Delsarte–Yudin bounds for 37 particles on a circle with the double-Gaussian potential exp(−r²) − 0.25 exp(−0.25r²)

N = 37 classical particles lie on the unit circle in ℝ², and r is the chord between two. The energy E sums exp(−r²) − 0.25 exp(−0.25r²) over all 666 pairs, and E₀ is its minimum. Particles may coincide.

Bounds, including those on the energy's second difference in N, are rounded outwards (lower ones down, upper ones up). Gaps and the slack on the trial come from the printed bounds.

Write exp(−r²) − 0.25 exp(−0.25r²) as f(t), with t = x·y = 1 − r²/2. For a pair at the angle θ put P_k(t) = cos kθ. By the addition theorem, each structure factor S_k = 1 + (2/37) Σ_pairs P_k(t) is a sum of squares. For h = Σ c_k P_k,
E = 684.5 c₀ − 18.5 h(1) + Σ_pairs (f − h) + 18.5 Σ_(k≥1) c_k S_k,
so E₀ ≥ 684.5 c₀ − 18.5 h(1) if h ≤ f and c₁, c₂, … ≥ 0. Numerically f = 0.147 + 0.352 P₁ + 0.177 P₂ + 0.0568 P₃ + 0.0137 P₄ + 0.00266 P₅ + 0.000433 P₆ + (6.08×10⁻⁵) P₇ + (7.50×10⁻⁶) P₈ + … No coefficient with 1 ≤ k ≤ 20 is below −10⁻⁵.

Linear programs find h, and interval arithmetic proves h ≤ f. The dual optimum (uncertified) gives a particle w partners at each contact point t, and its first negative S_k shows the least degree worth trying next.
degree | t (w) with w ≥ 0.01 | f(t) | lower bound | next S_k ≤ −0.002 (k ≤ 37) | seconds
1 | −0.028 (36) | −0.022 | −15 | S₂ = −35 | 0.07
2 | −1 (12.2), 0.471 (23.8) | −0.074, 0.155 | 51.7 | S₃ = −35 | 0.06
3 | −0.711 (18.3), 0.682 (17.7) | −0.074, 0.316 | 78.35 | S₄ = −35 | 0.06
4 | −1 (7.4), −0.318 (14.7), 0.787 (14) | −0.074, −0.058, 0.428 | 85.24 | S₅ = −35 | 0.04
5 | −0.867 (12.3), −0.011 (12.2), 0.847 (11.5) | −0.074, −0.018, 0.505 | 86.645 | S₆ = −35 | 0.03
7 | −0.925 (9.2), −0.388 (9.2), 0.371 (9.1), 0.908 (8.5) | −0.074, −0.063, 0.102, 0.593 | 86.91257 | S₈ = −35 | 0.03
9 | −0.951 (7.4), −0.591 (7.4), −0.007 (7.3), 0.576 (7.3), 0.938 (6.6) | −0.074, −0.071, −0.018, 0.226, 0.641 | 86.91723 | S₁₀ = −34 | 0.03
12 | −1 (2.8), …, −0.126 (5.7), 0.346 (5.6), 0.738 (5.6), 0.96 (5) | −0.074, …, −0.037, 0.09, 0.373, 0.678 | 86.917286 | S₁₃ = −34 | 0.02

The best of 300 descents puts the particles on 36 sites, to within r = 0.02: 1 site holding 2 and 35 sites holding 1. Between sites t runs from −1 to 0.99994. Its S_k start 0, 0, 0, 0, 0, 0, 2×10⁻¹¹, 3×10⁻¹¹. Its verified energy gives 86.917286 ≤ E₀ ≤ 86.917287. Random positions average 98.07, so the correlation energy (the amount that the upper bound saves) is 11.15. Relative to the correlation energy, the gap is 914% at degree 1, 316% at 2, 77% at 3, 15% at 4, 2.4% at 5, 0.042% at 7, 0.00051% at 9 and under 0.0001% at 12.

A short certificate is exactly
h = 0.1472483 + 0.352328 P₁ + 0.176802 P₂ + 0.05678 P₃ + 0.013681 P₄ + 0.002657 P₅ + 0.000433 P₆ + 0.000061 P₇ + 0.000007 P₈ + 0.000001 P₉,
with h ≤ f proved on 9 subintervals. It has h(1) = 0.7499983 against f(1) = 0.75, so E₀ ≥ 86.916492. Its slack on the trial is 0.000795. From unrounded values, the S_k supply under 0.1% of that. The table shares out the rest, assigning the trial's pairs to the nearest local minimum of f − h.
t | P₁, P₂, P₃, P₄, P₅, P₆, P₇, P₈, P₉ | f | h | pairs | share of slack
−0.938 | −0.938, 0.76, −0.487, 0.154, 0.198, −0.525, 0.788, −0.952, 0.999 | −0.0741320 | −0.0741320 | 186 | 25.6%
−0.367 | −0.367, −0.731, 0.903, 0.068, −0.953, 0.632, 0.489, −0.991, 0.238 | −0.0612528 | −0.0612536 | 152 | 22.9%
0.354 | 0.354, −0.749, −0.885, 0.123, 0.972, 0.565, −0.572, −0.97, −0.115 | 0.0937273 | 0.0937266 | 151 | 19.0%
0.936 | 0.936, 0.752, 0.472, 0.132, −0.226, −0.554, −0.812, −0.965, −0.995 | 0.6377267 | 0.6377255 | 177 | 32.5%

The same h gives E₀ ≥ 0.07362415N² − 0.37499915N for every N.
N | lower | trial's sites × occupancy | upper
35 | 77.064613 | 35×1 | 77.065322
36 | 81.916929 | 1×2 + 34×1 | 81.917680
37 | 86.916492 | 1×2 + 35×1 | 86.917287
38 | 92.063304 | 38×1 | 92.064143
39 | 97.357365 | 39×1 | 97.358249
With the best bounds for 37, this puts E₀(38) − 2E₀(37) + E₀(36) between 0.1456 and 0.1473.

Must particles come close? If all pairs have r ≥ r₀, h ≤ f is only needed there, and degree 37 gives no gain for r₀ = 0.02, no gain for r₀ = 0.05 and no gain for r₀ = 0.1. The upper bound isn't exceeded, so this decides nothing.